The ground-state spin of spins 1/2 and 2 on an elongated pentagonal pyramid

Sites 1…5 have spin s = 2; sites 6…11 have spin s = 1/2. H = Σ J Sᵢ·Sⱼ over 20 bonds:
J = 2 on 1–6, 1–11, 2–7, 2–11, 3–8, 3–11, 4–9, 4–11, 5–10, 5–11
J = 1 on 1–2, 1–5, 2–3, 3–4, 4–5, 6–7, 6–10, 7–8, 8–9, 9–10
Without diagonalizing, which total spin from 0 to 13 has the least energy E(S)? M is the total Sᶻ.

Bounds are rounded outwards (lower ones down, upper ones up). Differences and the percentage come from the printed bounds.

Lieb–Mattis fails on the loop 1–2–11–1, with its 3 antiferromagnetic bonds. A best collinear state turns 2, 4, 5, 6, 8 down and frustrates 1–11, 3–11, 4–5, 9–10, for an energy −41.25 + 2×8.25 = −24.75 and |M| = 1. A matrix-product state certifies E(0) ≤ −36.287. Any sector with a lower bound above that is out.

Split H − 6.6M into solvable pieces, whose minima add up to a lower bound. S(A) sums the spins on the sites A, and a ⊗ b → c gives the sizes of two spins and of their sum. M′ is a piece's own M:
  0.4 S₁·S(6,11) − 0.8M′ is least at 2 ⊗ 1 → 1: 0.4×(−3) − 0.8×1 = −2; likewise S₂·S(7,11), S₃·S(8,11), S₄·S(9,11) and S₅·S(10,11)
  0.1 S₆·S(7,10) − 0.3M′ is least at 1/2 ⊗ 1 → 3/2: 0.1×0.5 − 0.3×(3/2) = −0.4; likewise S₇·S(6,8), S₈·S(7,9), S₉·S(8,10) and S₁₀·S(6,9)
  1.2 S₁₁·S(1…5) is least at 1/2 ⊗ 10 → 19/2: 1.2×(−5.5) = −6.6
  0.1 S(1,2,11)² − 0.5M′ is least at spin 3/2: 0.1×3.75 − 0.5×(3/2) = −0.375; likewise S(1,5,11)², S(2,3,11)², S(3,4,11)² and S(4,5,11)²
  0.8 S(1,7)·S(2,6) − 2.4M′ is least at 5/2 ⊗ 5/2 → 2: 0.8×(−5.75) − 2.4×2 = −9.4; likewise S(1,10)·S(5,6), S(2,8)·S(3,7), S(3,9)·S(4,8) and S(4,10)·S(5,9)
Bonds in several pieces get their full J: 0.8 + 0.2 = 1 on 1–2; 2×0.8 + 0.4 = 2 on 1–6; 1.2 + 0.4 + 2×0.2 = 2 on 1–11; 0.8 + 2×0.1 = 1 on 6–7 (and bonds equivalent by symmetry). The pieces' fields total 2×2.4 + 0.8 + 2×0.5 = 6.6 on 1…5; 2×2.4 + 0.8 + 3×0.3 = 6.5 on 6…10; 5×0.8 + 5×0.5 = 6.5 on 11. The field missing on single spins costs at most 6×0.1×(1/2) = 0.3. Subtract the squares' s(s+1) terms, 6.375. The sum is −5×2 − 5×0.4 − 6.6 − 5×0.375 − 5×9.4 − 0.3 − 6.375 = −74.15, so at M = S, E(S) ≥ −74.15 + 6.6S. That reaches −36.287 at S ≈ 5.74, and excludes S ≥ 6.

A moment bound minimizes ⟨H⟩ requiring only ⟨O†O⟩ ≥ 0 for spin polynomials O of a given degree (at degree 3, scalars and vectors on connected sites), and that S² acts as S(S+1) in the moments used. Optimality adds two facts about a sector's lowest state: ⟨[H, Sᵢ·Sⱼ×Sₖ]⟩ = 0, and ⟨[O, [H, O]]⟩ ≥ 0 for O = Σ c Sᵢ·Sⱼ. Certified bounds on E(S) (costs are for S = 0), with a dash where one wasn't run:
S | multiplets | degree 1 (9 moments, <0.1 s) ≥ | degree 2 (150, 0.1 s) ≥ | + optimality (150, 0.5 s) ≥ | + degree 3 (881, 2 s) ≥ | trial ≤
0 | 880 | −50.154 | −36.671 | −36.635 | −36.324 | −36.287
1 | 2458 | −50.332 | −36.439 | −36.396 | −36.017 | −35.687
2 | 3540 | −49.499 | −35.438 | – | – | –
3 | 3962 | −47.892 | −33.659 | – | – | –
4 | 3760 | −45.518 | −30.933 | – | – | –
5 | 3120 | −42.380 | −27.370 | – | – | –
The spins not listed are already excluded.

Degree 1 removes none; degree 2 removes S = 2 to 5; optimality removes none; degree 3 removes S = 1. E(0) is enclosed to 0.037 (0.10% of 36.287). So the ground state has S = 0, and not the collinear 1. The lowest level of another spin lies between −36.017 + 36.287 = 0.27 and −35.687 + 36.324 = 0.637 higher. In H − hM, no higher spin crosses before h = 0.27.

Uncertified, symmetrized ⟨Sᵢ·Sⱼ⟩ at S = 0 in the last relaxation (trial state in brackets), for one bond of each symmetry class: −3.81 (−3.80) on 1–2, −1.43 (−1.43) on 1–6, −0.20 (−0.20) on 1–11, −0.20 (−0.20) on 6–7.